Bounds on ground-state correlations in the Hubbard model on the square lattice with diagonal bonds at n = 1

Spin-½ electrons move on an infinite two-dimensional lattice. The bond vectors, in the lattice basis, are of two types:
  α (sides): (1,0), (0,1), with t = 1
  β (diagonals): (1,1), (1,−1), with t = −0.3
Each site has eight bonds.

  H = −Σ_bonds t T_ij + Σ_sites U d_i,

with T_ij = Σ_σ (c†_iσ c_jσ + h.c.), n_i = n_i↑ + n_i↓ and d_i = n_i↑ n_i↓. Here U = 3. There is n = 1 electron per site, and e is the ground-state energy per site. What can be proved about ⟨d(00)⟩ and ⟨S(00)·S(01)⟩, with S_i the spin at i, and about other local means, in any ground state averaged over the translations and point symmetries of H? Sites are named by position, so 10 is the site at (1,0).

Bounds and proved ranges are rounded outwards (lower ends down, upper ends up), and a tiny safety margin can shift even round values. Percentages and ratios come from the printed numbers.

Averaging also over spin rotations changes none of the means bounded here. The state's expectation values (moments) have the given density, and obey four more kinds of constraint. Minimizing and maximizing a mean over all symmetric moments that do so is a semidefinite program, whose dual certifies the range.

Positivity: ⟨O†O⟩ ≥ 0 for every O on one bond, and for all linear combinations of the following. Operators are taken from windows: those of radius 0 to 3, counted in bonds, around the sites 00 01 10 hold 3, 15, 35 and 63 sites. The largest supplies c_i; b_i. That of radius 0 supplies S_i; {n_i, n_i²}; c_i c_i; c†_i c_j; c_i c_j; ñ_i c_j; S_i c_j; c†_i c_j c_j; S_i S_j; S_i b_j. Here a pair i, j is a bond; ñ_i = n_i − 1; b_iσ = (2n_i,−σ − 1)c_iσ. Adjoints and all spin components are included. Positivity is also imposed for all O on the sites 00 01 10 11. These involve 817 moments and give e ≥ −1.135.

Energy: a ground state lies below every trial state. Uncorrelated sites, filled at random so as to minimize just the on-site terms, have energy 0. A Hartree–Fock state in a doubled cell (local spins up to 0.28, hardly any net spin) gives e ≤ −0.946. Separate strips holding 3/4 of the bonds, in matrix-product states of bond dimension 50, give e ≤ −0.860. So the moments' energy is held below −0.946.

Stationarity: ⟨[H, O]⟩ = 0 for every number-conserving O. A search among O of low degree gave nine independent equations with no new moments, raising the bound to −1.133. Examples follow. We write P_ij = c†_i↑ c†_i↓ c_j↓ c_j↑ + h.c., X_ij = Σ_σ (c†_iσ c_jσ + h.c.) n_i,−σ, Y_ij = Σ_σ (c†_iσ c_jσ + h.c.)(n_i,−σ − n_j,−σ)², S_ij = ½ c†_i σ c_j + h.c. (σ being the Pauli matrices) and R_kij = c†_k↑ c†_k↓ (c_i↓ c_j↑ + c_j↓ c_i↑) + h.c.
O = Σ_σ n_i,−σ c†_iσ c_jσ − h.c., with i = 20, j = 10, gives after merging equivalent terms
  4⟨d(10)⟩ − ⟨n(10) n(11)⟩ + 4⟨S(10)·S(11)⟩ + 2⟨P(10,11)⟩ − 0.6⟨X(10,11)⟩ + 1.5⟨Y(10,11)⟩ + 2⟨X(10,21)⟩ + ⟨X(00,20)⟩ − 0.6⟨X(01,20)⟩ − ⟨n(10) T(11,20)⟩ + 0.3⟨n(11) T(10,20)⟩ + 4⟨S(10)·S(11,20)⟩ − 1.2⟨S(11)·S(10,20)⟩ + 2⟨R(10,11,20)⟩ − 0.6⟨R(11,10,20)⟩ − 0.5⟨n(20) T(10,30)⟩ + 2⟨S(20)·S(10,30)⟩ + ⟨R(20,10,30)⟩ + 0.3⟨n(20) T(10,31)⟩ − 1.2⟨S(20)·S(10,31)⟩ − 0.6⟨R(20,10,31)⟩ = 0.
Without stationarity, the moments found at the lowest and highest ⟨d(00)⟩ make it −1.06 and 0.74.
O = Σ_σ n_i,−σ c†_iσ c_jσ − h.c., with i = 22, j = 11, gives after merging equivalent terms
  −1.2⟨d(11)⟩ + 2⟨X(11,12)⟩ + 0.3⟨n(11) n(22)⟩ − 1.2⟨S(11)·S(22)⟩ − 0.6⟨P(11,22)⟩ + 1.5⟨Y(11,22)⟩ − 0.6⟨X(11,13)⟩ + 2⟨X(01,22)⟩ − 0.3⟨X(00,22)⟩ − ⟨n(11) T(12,22)⟩ + 4⟨S(11)·S(12,22)⟩ + 2⟨R(11,12,22)⟩ + 0.3⟨n(22) T(11,13)⟩ − 1.2⟨S(22)·S(11,13)⟩ − 0.6⟨R(22,11,13)⟩ − ⟨n(22) T(11,23)⟩ + 4⟨S(22)·S(11,23)⟩ + 2⟨R(22,11,23)⟩ + 0.15⟨n(22) T(11,33)⟩ − 0.6⟨S(22)·S(11,33)⟩ − 0.3⟨R(22,11,33)⟩ = 0.
Without stationarity, the moments found at the lowest and highest ⟨d(00)⟩ make it 0.03 and −0.12.

Stability: the state is a ground state of H − μN for some chemical potential μ, so ⟨O†[H − μN, O]⟩ ≥ 0. This is imposed for linear combinations of one-site operators from the window of radius 0. Since μ is unknown, they have to conserve N. For Hermitian O it is the sum rule ⟨[O, [H, O]]⟩ ≥ 0:
  O = d(00) gives 4⟨X(00,01)⟩ − 1.2⟨X(00,11)⟩ ≥ 0;
  O = n(00) gives 4⟨T(00,01)⟩ − 1.2⟨T(00,11)⟩ ≥ 0.

The table has the proved ranges as constraints are added, and then as some are weakened again.
constraints | ⟨d(00)⟩ | ⟨S(00)·S(01)⟩ | seconds
single bonds and energy | 0.004 to 0.473 | −0.744 to 0.205 | 0.1
positivity and energy | 0.056 to 0.250 | −0.373 to 0.058 | 12
+ stationarity | 0.074 to 0.243 | −0.337 to 0.055 | 13
+ stability | 0.074 to 0.243 | −0.337 to 0.055 | 12
no energy ceiling | 0.000 to 0.501 | −0.393 to 0.250 | 10
no energy ceiling and no stability | 0.000 to 0.501 | −0.393 to 0.250 | 11
For ⟨d(00)⟩, stationarity narrows the range by 13%. With no ceiling it is 3.0 times as wide. For ⟨S(00)·S(01)⟩, stationarity narrows the range by 9.0%. With no ceiling it is 1.6 times as wide.

With all constraints, the proved ranges are these, beside uncertified values.
mean | bonds apart | proved range | best trial state
⟨d(00)⟩ | 0 | 0.074 to 0.243 | 0.170
⟨T(00,01)⟩ | 1 | 0.516 to 0.814 | 0.728
⟨T(01,10)⟩ | 1 | −0.405 to 0.153 | 0.000
⟨S(00)·S(01)⟩ | 1 | −0.337 to 0.055 | −0.130
⟨S(01)·S(10)⟩ | 1 | −0.385 to 0.182 | 0.082
⟨n(00) n(01)⟩ | 1 | 0.756 to 1.120 | 0.934
⟨n(01) n(10)⟩ | 1 | 0.760 to 1.215 | 0.993
⟨P(00,01)⟩ | 1 | −0.079 to 0.190 | 0.066
⟨P(01,10)⟩ | 1 | −0.205 to 0.184 | −0.007

The sign of the spin correlation is left open for ⟨S(00)·S(01)⟩ and ⟨S(01)·S(10)⟩. The energy itself is known to 20% of the 0.946 gained over the uncorrelated sites: −1.133 ≤ e ≤ −0.946.